Lower bounds from smaller clusters, for charges (+5, −1, −2, −2) of masses (∞, 2, 2, 1)

Four point charges move in continuous three-dimensional space, with H = Σ pᵢ²/2mᵢ + Σᵢ<ⱼ qᵢqⱼ/rᵢⱼ and ħ = 1. Particles 1 to 4 have charges +5, −1, −2, −2 and masses ∞, 2, 2, 1. E is the bottom of the spectrum. Labels such as 12 name groups of particles. Bound E by splitting H.

Bounds are rounded outwards (lower ones down, upper ones up). Gaps, and percentages of them, come from the printed numbers.

If H is split into pieces, E is at least the sum of their ground energies. An attraction −g/r with kinetic energy νk²/2, where the momentum k is conjugate to the separation, has the ground energy −g²/(2ν). An isolated pair has ν = 1/mᵢ + 1/mⱼ:
attracting pairs | g | ν | energy alone
12 | 5 | 0.5 | −25
13 | 10 | 0.5 | −100
14 | 10 | 1 | −50

Drop the repulsions (23, 24, 34) and divide each particle's kinetic energy equally among its attractions. Rounded down, the pairs get ν₁₂ = ν₁₃ = 0.5; ν₁₄ = 1, so E ≥ −½[25/0.5 + 100/0.5 + 100/1] = −175.00. Letting each k mix in the other particles' momenta was found to gain under 2%.

A triple can also keep part of a repulsion. Each takes a positive part of the kinetic form, which fixes its three ν (rounded here, with their shares of the isolated values; the rest of each is spent in triples that lack that pair). Its energy is at least inf (hφ)/φ for its Hamiltonian h and any φ > 0 (Barta). Here log φ is a polynomial of 255 terms in compactified distances, and Bernstein expansions verify the infimum. With optimized shares:
123: potential −2.7/r₁₂ − 3.9/r₁₃ + 2/r₂₃, with ν₁₂ = 0.2182 (44%), ν₁₃ = 0.1978 (40%), ν₂₃ = 0.3732 (37%). Its pair 13 alone would have −38.45, and the triple is above −40.405.
124: potential −2.3/r₁₂ − 3/r₁₄ + 2/r₂₄, with ν₁₂ = 0.2793 (56%), ν₁₄ = 0.3651 (37%), ν₂₄ = 0.5683 (38%). Its pair 14 alone would have −12.33, and the triple is above −13.442.
134: potential −6.1/r₁₃ − 7/r₁₄ + 4/r₃₄, with ν₁₃ = 0.3021 (60%), ν₁₄ = 0.6330 (63%), ν₃₄ = 0.8900 (59%). Its pair 13 alone would have −61.59, and the triple is above −71.489.
So E ≥ −40.405 − 13.442 − 71.489 ≥ −125.34.

From above, 200 correlated Gaussians give E ≤ −124.42, in ball arithmetic. Relative to that energy:
pieces | E ≥ | gap | seconds
pairs, equal shares | −175.00 | 41% | –
triples | −125.34 | 0.74% | 56
Thus −125.34 ≤ E ≤ −124.42, from the row for triples. Triples close 98% of the gap that pairs leave.

The rest is uncertified. The triples' own trial energies add up to −124.98, so up to about 39% of their gap comes from bounding them, and the rest from the splitting. With the repulsions dropped, the best triples would give about −175. In the Gaussian state the repulsion is 9.40 (23), 6.62 (24) and 22.5 (34), or 76% of the pairs' gap of 50.58. Each triple's mean in that state exceeds its bound. The last column is the loss, relative to |E|, of the best splitting without that triple and its copies.
triple | mean | excess, over all copies | loss without it
123 | −40.128 | 0.277 | 9.8%
124 | −13.167 | 0.275 | 6.0%
134 | −71.133 | 0.356 | 22%

The relaxations' optimal ⟨1/r⟩, beside the Gaussian state's:
pairs | coupling | triples' optimum | Gaussians
12 | −5 | 5.6 | 5.40
13 | −10 | 19 | 19.3
14 | −10 | 6.7 | 6.76
23 | +2 | 4.7 | 4.70
24 | +2 | 3.2 | 3.31
34 | +4 | 5.5 | 5.63